12 repelling beads joined by 11 springs into a tree

Classical beads a to l move in three dimensions. Each of the springs ab, bc, bl, cd, cj, ck, de, ef, eg, eh, ei has the energy r²/2, and each of the 66 pairs of beads adds 1/r, r being their distance. Springs can cross. Enclose the lowest energy E₀.

Bounds are rounded outwards (lower ones down, upper ones up), the best c down, and energies in other dimensions up. Unless stated otherwise, gaps come from the printed bounds, and shares of the gap are rounded so that they add up.

For any w > 0, 1/r ≥ m(w) − wr²/2 with m = (3/2)w^(1/3), and equality at w = 1/r³. Giving each pair a weight w leaves Σ m(w) plus a quadratic form in the positions, with the matrix Ω = L − L(w), where L is the springs' graph Laplacian and L(w) that of the weights. So Ω ⪰ 0 proves E₀ ≥ Σ m(w).

Equal weights. The degrees are 1, 3, 4, 2, 5, 1, 1, 1, 1, 1, 1, 1, and det(λ − L) = λ(λ − 1)⁵(λ⁶ − 17λ⁵ + 105λ⁴ − 285λ³ + 326λ² − 126λ + 12). Its lowest nonzero root, 0.1401, must cover the eigenvalue 12w of L(w), so w = 0.01167 (rounded down) and E₀ ≥ 22.45.

Paths. There are 11, 20, 13, 14, 8 pairs at graph distances D = 1, 2, 3, 4, 5. Try w = c/D³. By Cauchy–Schwarz a pair's r² is at most D times the sum of r² along a shortest path, so it loads each spring there by c/D², shared equally among such paths. The loads, divided by c, are
de: 1 + 5/4 + 7/9 + 14/16 + 8/25 = 4.2228
cd: 1 + 4/4 + 9/9 + 14/16 + 8/25 = 4.195
bc: 1 + 5/4 + 7/9 + 6/16 + 8/25 = 3.7228
ef eg eh ei: 1 + 4/4 + 1/9 + 3/16 + 2/25 = 2.3786
cj ck: 1 + 3/4 + 3/9 + 4/16 = 2.3333
ab bl: 1 + 2/4 + 3/9 + 1/16 + 4/25 = 2.0558
Loads up to 1 keep Ω ⪰ 0, so c ≈ 0.2368. The unrounded c gives m ≈ 0.9280, 0.4640, 0.3093, 0.2320, 0.1856 and E₀ ≥ 28.24. Testing Ω directly allows c = 0.3166, for 31.11.

Free weights. E is convex in the Gram matrix of the beads, so its minimum in 11 dimensions is easy to find, and its unrounded distances give the best w, here rounded down.
pairs | D | r | w | m | r in 3D
ab bl | 1 | 1.259 | 0.501 | 1.1913 | 1.26
bc | 1 | 1.752 | 0.185 | 0.8547 | 1.76
cd | 1 | 1.829 | 0.163 | 0.8194 | 1.83
cj ck | 1 | 1.267 | 0.491 | 1.1834 | 1.26
de | 1 | 1.850 | 0.157 | 0.8092 | 1.85
ef eg eh ei | 1 | 1.344 | 0.411 | 1.1152 | 1.34–1.36
ac cl | 2 | 2.792 | 0.0459 | 0.5371 | 2.80
al | 2 | 1.767 | 0.181 | 0.8485 | 1.74
bd | 2 | 3.392 | 0.0256 | 0.4421 | 3.39
bj bk | 2 | 2.307 | 0.0814 | 0.6501 | 2.32
ce | 2 | 3.679 | 0.02 | 0.4072 | 3.69
df dg dh di | 2 | 2.693 | 0.0512 | 0.5570 | 2.60–2.80
dj dk | 2 | 2.470 | 0.0663 | 0.6071 | 2.48
fg fh fi gh gi hi | 2 | 2.005 | 0.124 | 0.7480 | 1.76–2.56
jk | 2 | 1.996 | 0.125 | 0.7500 | 1.96
ad dl | 3 | 4.346 | 0.0121 | 0.3444 | 4.36
aj ak jl kl | 3 | 3.214 | 0.0301 | 0.4666 | 2.96–3.49
be | 3 | 5.191 | 0.00715 | 0.2890 | 5.20
cf cg ch ci | 3 | 4.400 | 0.0117 | 0.3405 | 4.29–4.53
ej ek | 3 | 4.169 | 0.0138 | 0.3598 | 4.18
ae el | 4 | 6.089 | 0.00442 | 0.2462 | 6.10
bf bg bh bi | 4 | 5.859 | 0.00497 | 0.2560 | 5.74–6.18
fj fk gj gk hj hk ij ik | 4 | 4.851 | 0.00876 | 0.3092 | 4.47–5.15
af ag ah ai fl gl hl il | 5 | 6.729 | 0.00328 | 0.2229 | 6.44–7.11
Ω has the diagonal 0.182, 1.598, 2.511, 1.293, 3.135, 0.125, 0.125, 0.125, 0.125, 0.127, 0.127, 0.182, and exact elimination finds only the positive pivots 0.182, 0.231, 0.446, 0.286, 1.23, 0.0008, 0.0008, 0.0007, 0.0004, 0.001, 0.0005. So E₀ ≥ 35.14. Weights of 14 digits (0.02 s) give 35.16, and with the best of 150 descents in 3D,
35.16 ≤ E₀ ≤ 35.31.

Relative to the upper bound, the gap is 36% with equal weights, 20% with paths, 12% with the best c and 0.42% with free weights. The relaxed optimum spans 7 dimensions (numerically), with Σx² = 79.8, 4.58, 2.01, 2.01, 2.01, 1.99, 1.56 along its principal axes. The trial has Σx² = 80.0, 7.51, 6.70. Of the gap, from unrounded values, under 0.1% is the quadratic form Ω, and the tangents lose over 99.9%, led by the rows of fg (80.9%), aj (8.7%) and fj (4.8%). The best energies found in 1D (49.92) and in 2D (35.79) obey the same bound.